Partition function of an Ising spin glass on the icosahedron

Spins σ = ±1 on sites a to l have H = −ΣJσσ′ over 30 bonds.
J = 1: ab, af, ah, ai, al, bc, bf, bg, bi, cj, de, dg, dj, dk, ek, el, fg, fl, hi, hj, kl
J = −1: cd, cg, ci, ef, eg, hk, hl, ij, jk
Bound ln Z at kT = 2.

Bounds are rounded outwards (lower ones down, upper ones up), and the gaps between them come from the printed numbers.

As a trial state, keep only the tree ab, ai, bf, bg, ci, cj, de, ek, hk, jk, kl. Correlations multiply along it, with t = tanh(1/2) = 0.4621, so the other bonds' J⟨σσ⟩ are: af via b, t²; ah via icjk, −t⁵; al via icjk, t⁵; bc via ai, −t³; bi via a, t²; cd via jke, t⁴; cg via iab, t⁴; dg via ekjciab, t⁸; dj via ek, −t³; dk via e, t²; ef via kjciab, −t⁷; eg via kjciab, −t⁷; el via k, t²; fg via b, t²; fl via baicjk, t⁷; hi via kjc, −t⁴; hj via k, t²; hl via k, t²; ij via c, t². Gibbs–Bogoliubov adds (8t² − 2t³ + t⁴ − t⁷ + t⁸)/T to 12 ln 2 + 11 ln cosh(1/2), so ln Z ≥ 10.416. Retuning the tree's correlations gives 11.086, with kl moving most, to 0.89.

If a random tree contains each bond with probability ρ, then H is the mean of tree models with couplings J/ρ, and convexity bounds ln Z from above. With the three trees
ab, bc, bg, cj, de, dj, fg, fl, hj, hk, ij
ah, ai, al, bi, cd, ci, eg, el, fl, jk, kl
af, bf, bi, cg, dg, dk, ef, ek, hi, hl, ij
equally likely, ln Z ≤ 12 ln 2 + 9 ln cosh(3/2) + 2 ln cosh(3/4) ≤ 16.534. Over all 5,184,000 spanning trees, ρ is the effective resistance: 11/30 on every bond. That gives 16.390.

Any n sites can hold Σρ ≤ n − 1, and within that limit the best ρ evens out |J|/ρ. The densest part is the whole graph, with Σ|J| = 30 for eleven tree bonds. So ln Z ≤ 12 ln 2 + 11 ln cosh(15/11) ≤ 16.390, whatever the signs.

Splitting Z by the relative signs of some spins merges them into one, which feels the sum of their fields. Each line bounds one branch's ln Z with its own best ρ, after any constant ΣJσσ′/T among the merged spins.
b = c: field a − d + f + j; 1/2 + 11 ln 2 + 10 ln cosh(5/4) ≤ 14.4821
b = −c: field a + d + f + 2g + 2i − j; −1/2 + 11 ln 2 + 10 ln cosh(29/20) ≤ 15.2288
b = c = d: field a + e + f + g + 2j + k; 10 ln 2 + 9 ln cosh(4/3) ≤ 13.2978
b = c = −d: field a − e + f − g − k; 1 + 10 ln 2 + 9 ln cosh(11/9) ≤ 13.4421
b = −c = d: field a + e + f + 3g + 2i + k; 10 ln 2 + ln cosh(3/2) + 8 ln cosh(23/16) ≤ 14.1808
b = −c = −d: field a − e + f + g + 2i − 2j − k; −1 + 10 ln 2 + 9 ln cosh(13/9) ≤ 13.1805
b = c = d = e: field a + 2j + 2k + l; 1/2 + 9 ln 2 + 6 ln cosh(4/3) + ln cosh(1) + ln cosh(1/2) ≤ 11.537
b = c = d = −e: field a + 2f + 2g + 2j − l; −1/2 + 9 ln 2 + 8 ln cosh(21/16) ≤ 11.253
b = c = −d = e: field a − 2g + l; 1/2 + 9 ln 2 + 8 ln cosh(17/16) ≤ 10.596
b = c = −d = −e: field a + 2f − 2k − l; 3/2 + 9 ln 2 + 5 ln cosh(13/10) + 2 ln cosh(5/4) + ln cosh(1/2) ≤ 12.523
b = −c = d = e: field a + 2g + 2i + 2k + l; 1/2 + 9 ln 2 + 6 ln cosh(4/3) + 2 ln cosh(5/4) ≤ 12.254
b = −c = d = −e: field a + 2f + 4g + 2i − l; −1/2 + 9 ln 2 + ln cosh(2) + ln cosh(3/2) + 4 ln cosh(11/8) + 2 ln cosh(5/4) ≤ 12.166
b = −c = −d = e: field a + 2i − 2j + l; −3/2 + 9 ln 2 + 6 ln cosh(4/3) + ln cosh(1) + ln cosh(1/2) ≤ 9.537
b = −c = −d = −e: field a + 2f + 2g + 2i − 2j − 2k − l; −1/2 + 9 ln 2 + 7 ln cosh(11/7) + ln cosh(3/2) ≤ 13.038
The table sums Z over these branches and those of further splits, giving each its own retuned tree for the lower bound. The spins are picked greedily for the upper bound, in an untimed search. Gaps are relative to ln Z − 12 ln 2, which by enumeration is 3.519.
spins merged | ln Z ≥ | ln Z ≤ | gap | time
bc | 11.252 | 15.617 | 124% | 0.2 s
bcd | 11.424 | 14.996 | 102% | 0.3 s
bcde | 11.606 | 14.130 | 72% | 0.4 s
bcdel | 11.707 | 13.413 | 48% | 0.7 s
bcdelh | 11.775 | 12.520 | 21% | 1 s
bcdelhj | 11.806 | 12.004 | 5.6% | 2 s
bcdelhja | 11.832 | 11.882 | 1.4% | 1 s

Of 20 rings of 3 bonds, ahl, bcg, bci, cdj, deg, djk, efl and hij are frustrated; of 30 rings of 4 bonds, 20 are frustrated. Enumeration gives the levels −18 (×2), −16 (×10), −14 (×24), −12 (×56), … and ln Z = 11.837. Bethe's choice ρ = 1 gives 11.921, which the bounds already show to be too high. At other temperatures, without branching, ln Z is bounded as follows.
T | tree ≥ | exact | reweighted ≤
8 | 8.42 | 8.56 | 8.95
4 | 8.83 | 9.27 | 10.70
1 | 19.05 | 19.38 | 30.75
1/2 | 36.75 | 36.78 | 60.70